Adsorbed layer on the Lieb lattice, with V₁, V₂, V₃, W and ε_B

The infinite Lieb lattice consists of the integer points (x, y) with no odd coordinate (type A) or one (type B), with metric R² = x² + y². Each site has an occupation n = 0 or 1, and H = Σ V nᵢnⱼ + Σ W nᵢnⱼnₖ, counting each pair once, with couplings labelled by symmetry class. A particle also costs ε_B on type B. The particles model adatoms on the top (A) and bridge (B) sites of an fcc(100) face, ignoring any lower symmetry of the substrate. W acts on every image of the straight row (0,0), (1,0), (2,0) (2/3 per site).

class | R² | example | pairs per site
1 | 1 | (0,0) to (1,0), A–B | 4/3
2 | 2 | (1,0) to (0,1), B–B | 4/3
3 | 4 | (0,0) to (2,0), A–A | 2/3

Bound the least energy per site E₀ at each coverage θ from 0 to 1, for (V₁, V₂, V₃, W, ε_B) = (12, 4, 3, −1, 11), (4, 2, 1, −1, 3), (10, 5, 5, 3, 8), (12, 1, 3, −1, 8) and (6, 4, 1, 2, 0).

With spatial averages θ = ⟨n⟩, P = ⟨nᵢnⱼ⟩ and T = ⟨nᵢnⱼnₖ⟩, the energy per site is E = (4/3)V₁P₁ + (4/3)V₂P₂ + (2/3)V₃P₃ + (2/3)WT + (2/3)ε_B θ_B. An inequality that holds in every state of a small cluster can be averaged over all the cluster's symmetry images. That makes it a linear constraint on these moments in any configuration, periodic or not. Below, a, b, c, … are the values on a cluster's sites, in order, and brackets give the classes of their pairs. Coexisting domains of two structures attain the chord between their points (θ, E). Kanamori's method proves a chord to be E₀ by writing E minus the chord as a sum of nonnegative terms. Overall θ = (θ_A + 2θ_B)/3.

For (12, 4, 3, −1, 11), E = (22/3)θ_B + 16P₁ + (16/3)P₂ + 2P₃ − (2/3)T. A search of periodic cells suggests these structures, with moments (θ_A, θ_B, P₁, P₂, P₃, T):
I: the empty lattice; (0, 0, 0, 0, 0, 0); θ = 0, E = 0
II: particles only where x + y ≡ 0 mod 4 (6-site √2×√2 cell); (1/2, 0, 0, 0, 0, 0); θ = 1/6, E = 0
III: particles on type A and vacancies on type B; (1, 0, 0, 0, 1, 0); θ = 1/3, E = 2
IV: vacancies on type A and particles on type B; (0, 1, 0, 1, 0, 0); θ = 2/3, E = 38/3
V: vacancies only where x + y ≡ 0 mod 4 (6-site √2×√2 cell); (1/2, 1, 1/2, 1, 0, 0); θ = 5/6, E = 62/3
VI: the full lattice; (1, 1, 1, 1, 1, 1); θ = 1, E = 30

On the straight row a (0,0), b (1,0), c (2,0) [types ABA; ac in class 3; abc in T], L₁ = ⟨ac(1−b)⟩ = P₃ − T ≥ 0.
Chord I–II is exact, as E = (2/3)L₁ + (22/3)θ_B + 16P₁ + (16/3)P₂ + (4/3)P₃ ≥ 0.
On the straight row a (0,0), b (1,0), c (2,0) [types ABA; ab, bc in class 1; ac in 3; abc in T], L₂ = ⟨(1−a)(1−b)(1−c)⟩ = 1 − 2θ_A − θ_B + 2P₁ + P₃ − T ≥ 0.
Chord II–III is exact, as E − (12θ − 2) = 2L₂ + (4/3)θ_B + 12P₁ + (16/3)P₂ + (4/3)T ≥ 0.
On (0,0), (1,0) [types AB; in class 1], L₃ = ⟨(1−a)(1−b)⟩ = 1 − θ_A − θ_B + P₁ ≥ 0.
On (0,0), (1,0), (0,1) [types ABB; ab, ac in 1; bc in 2], the integer N = a+b+c has ⟨N⟩ = θ_A + 2θ_B and ⟨N²⟩ = θ_A + 2θ_B + 4P₁ + 2P₂, so (N−1)(N−2) ≥ 0 gives L₄ = 1 − θ_A − 2θ_B + 2P₁ + P₂ ≥ 0.
Chord III–IV is exact, as E − (32θ − 26/3) = 2L₂ + (4/3)L₃ + (16/3)L₄ + (4/3)T ≥ 0.
On (1,0), (0,1) [types BB; in class 2], L₅ = ⟨(1−a)(1−b)⟩ = 1 − 2θ_B + P₂ ≥ 0.
Chord IV–V is exact, as E − (48θ − 58/3) = 2L₂ + 12L₃ + (16/3)L₅ + (4/3)T ≥ 0.
On (0,0), (2,0) [types AA; in class 3], L₆ = ⟨(1−a)(1−b)⟩ = 1 − 2θ_A + P₃ ≥ 0.
Chord V–VI is exact, as E − (56θ − 26) = (2/3)L₁ + 16L₃ + (16/3)L₅ + (4/3)L₆ + (10/3)(1 − θ_B) ≥ 0.

So at chemical potential μ the ground state has θ = 1/6 for 0 < μ < 12, θ = 1/3 for 12 < μ < 32, θ = 2/3 for 32 < μ < 48 and θ = 5/6 for 48 < μ < 56. A linear program at fixed θ also bounds E₀, starting from the range that the one-site moments leave each term alone (Fréchet's inequalities). The table gives its bound at the θ of II, III, IV and V as larger clusters are admitted, and the worst gap there, relative to the 244/81 by which III beats a random arrangement with the same θ, which has E = 406/81.

θ | 1/6 | 1/3 | 2/3 | 5/6 | gap
each term alone (Fréchet) | 0 | 5/3 | 71/6 | 61/3 | 28%
plus L on ≤ 3 sites | 0 | 2 | 38/3 | 62/3 | 0

For (4, 2, 1, −1, 3), E = 2θ_B + (16/3)P₁ + (8/3)P₂ + (2/3)P₃ − (2/3)T. The candidates are:
I: θ = 0, E = 0
II: θ = 1/6, E = 0
III: θ = 1/3, E = 2/3
VII: vacancies only where y ≡ 1 mod 2 (3-site cell); (1, 1/2, 1/2, 0, 1, 1/2); θ = 2/3, E = 4
VI: θ = 1, E = 10

Chord I–II is exact, as E = (2/3)L₁ + 2θ_B + (16/3)P₁ + (8/3)P₂ ≥ 0.
Chord II–III is exact, as E − (4θ − 2/3) = (2/3)L₂ + 4P₁ + (8/3)P₂ ≥ 0.
Chord III–VII is exact, as E − (10θ − 8/3) = (2/3)L₂ + 2L₄ + (2/3)P₂ ≥ 0.
Chord VII–VI is exact, as E − (18θ − 8) = (2/3)L₂ + 4L₃ + (8/3)L₅ + (2/3)(1 − θ_A) ≥ 0.
So θ = 1/6 for 0 < μ < 4, θ = 1/3 for 4 < μ < 10 and θ = 2/3 for 10 < μ < 18. At θ = 2/3 the linear program's bound, with Fréchet's inequalities always kept, drops from 4 to 58/15 without L₂. No other single L matters there.

For (10, 5, 5, 3, 8), E = (16/3)θ_B + (40/3)P₁ + (20/3)P₂ + (10/3)P₃ + 2T. The candidates are:
I: θ = 0, E = 0
II: θ = 1/6, E = 0
VIII: particles only where 2x + y ≡ 0 mod 4 (6-site cell); (1/2, 1/4, 0, 0, 1/4, 0); θ = 1/3, E = 13/6
IX: particles only at (0,0), (0,1), (0,3), with periods (2,2), (2,−2) (6-site √2×√2 cell); (1/2, 1/2, 1/4, 0, 0, 0); θ = 1/2, E = 6
X: vacancies only where 2x + y ≡ 0 mod 4 (6-site cell); (1/2, 3/4, 1/4, 1/2, 1/4, 0); θ = 2/3, E = 23/2
V: θ = 5/6, E = 56/3
VI: θ = 1, E = 92/3

Chord I–II is exact, as E = (16/3)θ_B + (40/3)P₁ + (20/3)P₂ + (10/3)P₃ + 2T ≥ 0.
On a (0,0), b (1,0), c (2,0), d (0,1), e (2,1), f (0,2) [types ABABBA], add these lines, whose means follow the arrows:
  −(a + c) → −2θ_A
  −(b + d) → −2θ_B
  ab + ad + bc + ce + df → 5P₁
  bd + be → 2P₂
  ac + af → 2P₃
  cd − ef → 0, in a further class 4, with R² = 5
  −(abc + adf) → −2T
Over 2⁶ states the least sum is −1, so L₇ = 1 − 2θ_A − 2θ_B + 5P₁ + 2P₂ + 2P₃ − 2T ≥ 0.
Chord II–VIII is exact, as E − (13θ − 13/6) = L₂ + (7/6)L₇ + (11/2)P₁ + (13/3)P₂ + (16/3)T ≥ 0.
On a (0,0), b (1,0), c (2,0), d (0,1), e (1,2) [types ABABB], add:
  −c − 2a → −3θ_A
  −2(b + d) → −4θ_B
  2(ab + ad + bc) → 6P₁
  2bd + de → 3P₂
  2ac → 2P₃
  cd − ce → 0, in class 4
  −2abc → −2T
Over 2⁵ states the least sum is −2, so L₈ = 2 − 3θ_A − 4θ_B + 6P₁ + 3P₂ + 2P₃ − 2T ≥ 0.
Chord VIII–IX is exact, as E − (23θ − 11/2) = L₂ + (13/6)L₄ + (7/6)L₈ + P₂ + (16/3)T ≥ 0.
On a (0,0), b (1,0), c (2,0), d (0,1), e (0,2), f (2,2) [types ABABAA], add:
  −(c + e) − 2a → −4θ_A
  −4(b + d) → −8θ_B
  ab + ad − (bc + de) → 0, in class 1
  4bd → 4P₂
  cf + ef − (ac + ae) → 0, in class 3
  be + cd − (bf + df) → 0, in class 4
  3(abc + ade) → 6T
Over 2⁶ states the least sum is −6, so L₉ = 3 − 2θ_A − 4θ_B + 2P₂ + 3T ≥ 0.
Chord IX–X is exact, as E − (33θ − 21/2) = (10/3)L₂ + (10/3)L₄ + (7/3)L₅ + (1/2)L₉ + (23/6)T ≥ 0.
Chord X–V is exact, as E − (43θ − 103/6) = (10/3)L₂ + (20/3)L₃ + (17/3)L₅ + (1/2)L₉ + (23/6)T ≥ 0.
On the sites of L₂, ⟨a(1−b)(1−c) + c(1−a)(1−b)⟩ = 2θ_A − 2P₁ − 2P₃ + 2T, so L₁₀ = θ_A − P₁ − P₃ + T ≥ 0.
Chord V–VI is exact, as E − (72θ − 124/3) = (46/3)L₃ + (20/3)L₅ + (16/3)L₆ + 2L₁₀ + 14(1 − θ_B) ≥ 0.
So θ = 1/6 for 0 < μ < 13, θ = 1/3 for 13 < μ < 23, θ = 1/2 for 23 < μ < 33, θ = 2/3 for 33 < μ < 43 and θ = 5/6 for 43 < μ < 72.

For (12, 1, 3, −1, 8), E = (16/3)θ_B + 16P₁ + (4/3)P₂ + 2P₃ − (2/3)T. The candidates are:
I: θ = 0, E = 0
II: θ = 1/6, E = 0
VIII: θ = 1/3, E = 11/6
XI: particles only at (0,0), (2,1), (1,2), (3,2), (2,3), with periods (4,0), (0,4) (12-site 2×2 cell); (1/4, 1/2, 0, 1/4, 0, 0); θ = 5/12, E = 3
IV: θ = 2/3, E = 20/3
V: θ = 5/6, E = 44/3
VI: θ = 1, E = 24

Chord I–II is exact, as E = (2/3)L₁ + (16/3)θ_B + 16P₁ + (4/3)P₂ + (4/3)P₃ ≥ 0.
Chord II–VIII is exact, as E − (11θ − 11/6) = (5/3)L₂ + (1/6)L₇ + (71/6)P₁ + P₂ + (4/3)T ≥ 0.
Chord VIII–XI is exact, as E − (14θ − 17/6) = (5/3)L₂ + L₄ + (1/6)L₇ + (59/6)P₁ + (4/3)T ≥ 0.
Chord XI–IV is exact, as E − ((44/3)θ − 28/9) = (16/9)L₂ + (4/3)L₄ + (88/9)P₁ + (2/9)P₃ + (10/9)T ≥ 0.
Chord IV–V is exact, as E − (48θ − 76/3) = (2/3)L₁ + 16L₃ + (4/3)L₅ + 8(1 − θ_B) + (4/3)P₃ ≥ 0.
Chord V–VI is exact, as E − (56θ − 32) = (2/3)L₁ + 16L₃ + (4/3)L₅ + (4/3)L₆ + (40/3)(1 − θ_B) ≥ 0.
So θ = 1/6 for 0 < μ < 11, θ = 1/3 for 11 < μ < 14, θ = 5/12 for 14 < μ < 44/3, θ = 2/3 for 44/3 < μ < 48 and θ = 5/6 for 48 < μ < 56.

For (6, 4, 1, 2, 0), E = 8P₁ + (16/3)P₂ + (2/3)P₃ + (4/3)T. The candidates are:
I: θ = 0, E = 0
XII: particles only where y ≡ 1 mod 2 (3-site cell); (0, 1/2, 0, 0, 0, 0); θ = 1/3, E = 0
IX: θ = 1/2, E = 2
X: θ = 2/3, E = 29/6
V: θ = 5/6, E = 28/3
VI: θ = 1, E = 46/3

Chord I–XII is exact, as E = 8P₁ + (16/3)P₂ + (2/3)P₃ + (4/3)T ≥ 0.
Chord XII–IX is exact, as E − (12θ − 4) = 4L₄ + (4/3)P₂ + (2/3)P₃ + (4/3)T ≥ 0.
Chord IX–X is exact, as E − (17θ − 13/2) = (2/3)L₂ + (10/3)L₄ + L₅ + (1/2)L₉ + (1/2)T ≥ 0.
Chord X–V is exact, as E − (27θ − 79/6) = (2/3)L₂ + (20/3)L₃ + (13/3)L₅ + (1/2)L₉ + (1/2)T ≥ 0.
Chord V–VI is exact, as E − (36θ − 62/3) = (28/3)L₃ + (16/3)L₅ + 2L₆ + (4/3)L₁₀ + 4(1 − θ_B) ≥ 0.
So θ = 1/3 for 0 < μ < 12, θ = 1/2 for 12 < μ < 17, θ = 2/3 for 17 < μ < 27 and θ = 5/6 for 27 < μ < 36. At θ = 2/3 the linear program's bound drops from 29/6 to 14/3 without L₂ and 14/3 without L₉. No other single L matters there.

The searches whose results were kept took 0.4 s.